Density-matrix bounds for triplet SeO as its bond stretches, (12e, 8o)

The bond length is set to r = 1.4, 1.64, 2, 2.4, 2.8, 3.3 and 4.1 Å. At each point H is the Coulomb Hamiltonian of 12 electrons in the 8 natural orbitals of a ³A₂ CASSCF/def2-SVP solution, with 15 inner orbitals (8 a₁, 1 a₂, 3 b₁, 3 b₂) kept full. This finite model is defined by its integrals in double precision, and its lower bounds say nothing about the continuum.

Orbitals at 1.64 Å (C2v labels; main atomic weights):
1 (a₁): mainly s (σ); O 2s 69%, Se 4s 30%
2 (a₁): mainly s (σ); Se 4s 61%, O 2s 23%
3 (a₁): σ; O 2p 64%, Se 4p 33%
4 (b₁), 5 (b₂): π; O 2p 58%, Se 4p 41%
6 (b₁), 7 (b₂): π*; Se 4p 59%, O 2p 41%
8 (a₁): σ*; Se 4p 53%, O 2p 25%

E(r) is H's lowest triplet eigenvalue, in millihartree (mEh) from −2474.266 hartree. The correlation energy will mean its depth below Φ, the high-spin determinant of these orbitals with most weight in that state. How do the lower bounds hold up along this path, and what do they prove about its shape?

Energy bounds are rounded outwards (lower ones down, upper ones up). The gaps and percentages that follow come from the printed numbers.

⟨H⟩ is linear in the one- and two-electron density matrices (the moments), so its minimum under conditions that every state obeys is a lower bound, here certified in interval arithmetic. The minimizing moments are called the optimum. With annihilators a, occupations n = a†a and their total N, ⟨B†B⟩ ≥ 0 for any linear combination B of monomials aa (D), a†a† (Q) or a†a (G). For aaa (T1) or a†aa (T2), the three-electron terms cancel in ⟨B†B + BB†⟩ ≥ 0. With S_z = S = 1, the sum rules are ⟨X(N↑ − 7)⟩ = ⟨X(N↓ − 5)⟩ = ⟨XS₊⟩ = 0 for X = 1 or a†a.

Full CI gives the trial state Ψ (³A₂), which is numerically exact, so the gaps below are the lower bounds' own slack.
r | natural occupations | weight of Φ | correlation energy | E ≤
1.4 Å | 2.00 2.00 1.98 1.98 1.98 1.02 1.02 0.03 | 0.97 | 49.2 | 7.896
1.64 Å | 2.00 2.00 1.95 1.95 1.95 1.05 1.05 0.05 | 0.93 | 82.1 | −81.839
2 Å | 2.00 2.00 1.89 1.89 1.89 1.11 1.11 0.12 | 0.85 | 138 | −49.368
2.4 Å | 2.00 2.00 1.76 1.76 1.69 1.24 1.24 0.31 | 0.66 | 208 | 4.012
2.8 Å | 2.00 2.00 1.96 1.96 1.32 1.04 1.04 0.68 | 0.48 | 153 | 22.978
3.3 Å | 2.00 2.00 2.00 2.00 1.12 1.00 1.00 0.88 | 0.33 | 213 | 24.675
4.1 Å | 2.00 2.00 2.00 2.00 1.03 1.00 1.00 0.97 | 0.27 | 266 | 24.913
At 2.8 Å, 3.3 Å and 4.1 Å, Φ is a poor reference. It may lie well above the Hartree–Fock determinant, which would make the relative gaps there look smaller.

Lower bounds, with each gap as a share of the correlation energy:
r | DQ | DQG | DQG+T1 | DQG+T1+T2
1.4 Å | −112.5 (245%) | 6.754 (2.3%) | 6.992 (1.8%) | 7.882 (0.028%)
1.64 Å | −310 (278%) | −84.79 (3.6%) | −84.49 (3.2%) | −81.948 (0.13%)
2 Å | −465 (301%) | −56.61 (5.2%) | −55.54 (4.5%) | −50.302 (0.68%)
2.4 Å | −572 (277%) | −4.42 (4.1%) | −1.79 (2.8%) | 3.143 (0.42%)
2.8 Å | −650 (440%) | 19.68 (2.2%) | 20.82 (1.4%) | 22.698 (0.18%)
3.3 Å | −711 (345%) | 24.075 (0.28%) | 24.241 (0.20%) | 24.533 (0.067%)
4.1 Å | −772 (300%) | 24.670 (0.091%) | 24.787 (0.047%) | 24.842 (0.027%)
mean seconds | 0.5 | 0.7 | 1.3 | 13

Next is the DQG optimum, uncertified. An eigenvalue is the least value of a condition's mean square over B with coefficients of norm 1 (– if above −10⁻⁵). At 2.4 Å and 2.8 Å another triplet is so close that the optimum may resemble a mixture of states.
r | DQG gap | largest difference from Ψ's occupations | T1 eigenvalue | T2 eigenvalue | gap closed by T1
1.4 Å | 1.142 | 0.0013 | −0.00079 | −0.0015 | 21%
1.64 Å | 2.951 | 0.0047 | −0.0011 | −0.0039 | 10%
2 Å | 7.242 | 0.015 | −0.0068 | −0.014 | 15%
2.4 Å | 8.432 | 0.041 | −0.035 | −0.049 | 31%
2.8 Å | 3.298 | 0.27 | −0.045 | −0.068 | 35%
3.3 Å | 0.600 | 0.090 | −0.014 | −0.016 | 28%
4.1 Å | 0.243 | 0.047 | −0.0066 | −0.0056 | 48%

At 1.64 Å, Ψ has the leading weights |22222110⟩ 0.931, |22211220⟩ 0.030, |22112211⟩ 0.014 (digits are occupations of that point's natural orbitals, in order). The DQG optimum violates T2, for example on orbitals 3 [σ], 4 [π], 6 [π*] and 8 [σ*]. Take B₁ = a†₄↑a₈↓a₆↓ and B₂ = a†₈↑a₈↓a₃↓ (braces are anticommutators).
rounded mean of | Ψ | DQG
{B₁†, B₁} = (1−n₄↑)n₆↓n₈↓ + n₄↑(1−n₆↓)(1−n₈↓) = n₄↑ − n₄↑n₆↓ − n₄↑n₈↓ + n₆↓n₈↓ | 0.93900 | 0.93437
{B₂†, B₂} = n₃↓(1−n₈↑)n₈↓ + (1−n₃↓)n₈↑(1−n₈↓) | 0.00098 | 0.00009
{B₁†, B₂} = −[n₈↓ + (1−n₈↓)]a†₆↓a†₈↑a₄↑a₃↓ = −a†₆↓a†₈↑a₄↑a₃↓ | 0.01550 | 0.01922
In the last column the cross term's size exceeds the Cauchy–Schwarz limit √(0.93437×0.00009) = 0.00917. For B = B₁ − 32B₂, ⟨B†B + BB†⟩ = 0.93437 + 1024×0.00009 − 64×0.01922 = −0.20355, against 0.95052 in Ψ. Alone, this 2×2 block gains next to nothing.

That optimum also violates T1, for example on orbitals 5 [π] and 6, 7 [π*]. For B = a₇↓a₆↓a₅↓, {B†, B} = n₅↓n₆↓n₇↓ + (1−n₅↓)(1−n₆↓)(1−n₇↓) = 1 − n₅↓ − n₆↓ − n₇↓ + n₅↓n₆↓ + n₅↓n₇↓ + n₆↓n₇↓ has the mean 0.00035 in Ψ, but −0.00019 in that optimum. Alone, this inequality gains next to nothing.

At 2.4 Å, where the DQG gap is largest in mEh, Ψ has the leading weights |22222110⟩ 0.659, |22112220⟩ 0.135, |22110222⟩ 0.054. The DQG optimum violates T1, for example on orbitals 3, 4 [π], 5 [σ], 6 [π*] and 8 [σ*]. Take B₁ = a₈↓a₄↓a₃↓ and B₂ = a₆↓a₅↓a₄↓.
rounded mean of | Ψ | DQG
{B₁†, B₁} = n₃↓n₄↓n₈↓ + (1−n₃↓)(1−n₄↓)(1−n₈↓) = 1 − n₃↓ − n₄↓ − n₈↓ + n₃↓n₄↓ + n₃↓n₈↓ + n₄↓n₈↓ | 0.186 | 0.207
{B₂†, B₂} = n₄↓n₅↓n₆↓ + (1−n₄↓)(1−n₅↓)(1−n₆↓) | 0.019 | 0.032
{B₁†, B₂} = −[n₄↓ + (1−n₄↓)]a†₃↓a†₈↓a₆↓a₅↓ = −a†₃↓a†₈↓a₆↓a₅↓ | −0.054 | −0.094
In the last column the cross term's size exceeds the Cauchy–Schwarz limit √(0.207×0.032) = 0.081. For B = B₁ + 2B₂, ⟨B†B + BB†⟩ = 0.207 + 4×0.032 − 4×0.094 = −0.041, against 0.046 in Ψ. Alone, this 2×2 block gives E ≥ −4.39, closing 0.4% of the gap.

That optimum also violates T2, for example on orbitals 3, 4 [π], 5 [σ], 6, 7 [π*] and 8 [σ*]. Take B₁ = a†₆↓a₈↓a₄↓, B₂ = a†₆↓a₇↓a₅↓ and B₃ = a†₃↓a₅↓a₄↓.
rounded mean of | Ψ | DQG
{B₁†, B₁} = n₄↓(1−n₆↓)n₈↓ + (1−n₄↓)n₆↓(1−n₈↓) = n₆↓ − n₄↓n₆↓ + n₄↓n₈↓ − n₆↓n₈↓ | 0.200 | 0.215
{B₂†, B₂} = n₅↓(1−n₆↓)n₇↓ + (1−n₅↓)n₆↓(1−n₇↓) | 0.036 | 0.043
{B₃†, B₃} = (1−n₃↓)n₄↓n₅↓ + n₃↓(1−n₄↓)(1−n₅↓) | 0.033 | 0.039
{B₁†, B₂} = [(1−n₆↓) + n₆↓]a†₄↓a†₈↓a₇↓a₅↓ = a†₄↓a†₈↓a₇↓a₅↓ | −0.054 | −0.094
{B₁†, B₃} = [n₄↓ + (1−n₄↓)]a†₃↓a†₈↓a₆↓a₅↓ = a†₃↓a†₈↓a₆↓a₅↓ | 0.054 | 0.094
{B₂†, B₃} = −[n₅↓ + (1−n₅↓)]a†₃↓a†₇↓a₆↓a₄↓ = −a†₃↓a†₇↓a₆↓a₄↓ | −0.019 | −0.025
For B = B₁ + B₂ − B₃, the last column gives ⟨B†B + BB†⟩ = 0.215 + 0.043 + 0.039 − 2×0.094 − 2×0.094 + 2×0.025 = −0.029, against 0.091 in Ψ. Alone, this 3×3 block gains next to nothing.

At 4.1 Å, Ψ has the leading weights |22221111⟩ 0.497, |22222110⟩ 0.266, |22220112⟩ 0.237. The DQG optimum violates T1, for example on orbitals 3, 7 [Se 4pπ]. For B = a₇↓a₇↑a₃↓, {B†, B} = n₃↓n₇↑n₇↓ + (1−n₃↓)(1−n₇↑)(1−n₇↓) = 1 − n₃↓ − n₇↑ − n₇↓ + n₃↓n₇↑ + n₃↓n₇↓ + n₇↑n₇↓ has the rounded mean 0.000 in Ψ, but −0.007 in that optimum. Alone, this inequality, the better of two tried, gives E ≥ 24.694, closing 9.9% of the gap.

One point's lower bound and another's upper bound enclose E(4.1 Å) − E(1.64 Å), which the trial energies put at 106.752.
conditions | at least | at most | width over that
DQG | 24.670 − (−81.839) = 106.509 | 24.913 − (−84.79) = 109.703 | 3.0%
DQG+T1 | 24.787 − (−81.839) = 106.626 | 24.913 − (−84.49) = 109.403 | 2.6%
DQG+T1+T2 | 24.842 − (−81.839) = 106.681 | 24.913 − (−81.948) = 106.861 | 0.17%
DQG proves that 1.64 Å is the lowest of these points in this orbital space, whereas DQ cannot rule out 1.4 Å, 2 Å, 2.4 Å, 2.8 Å, 3.3 Å or 4.1 Å.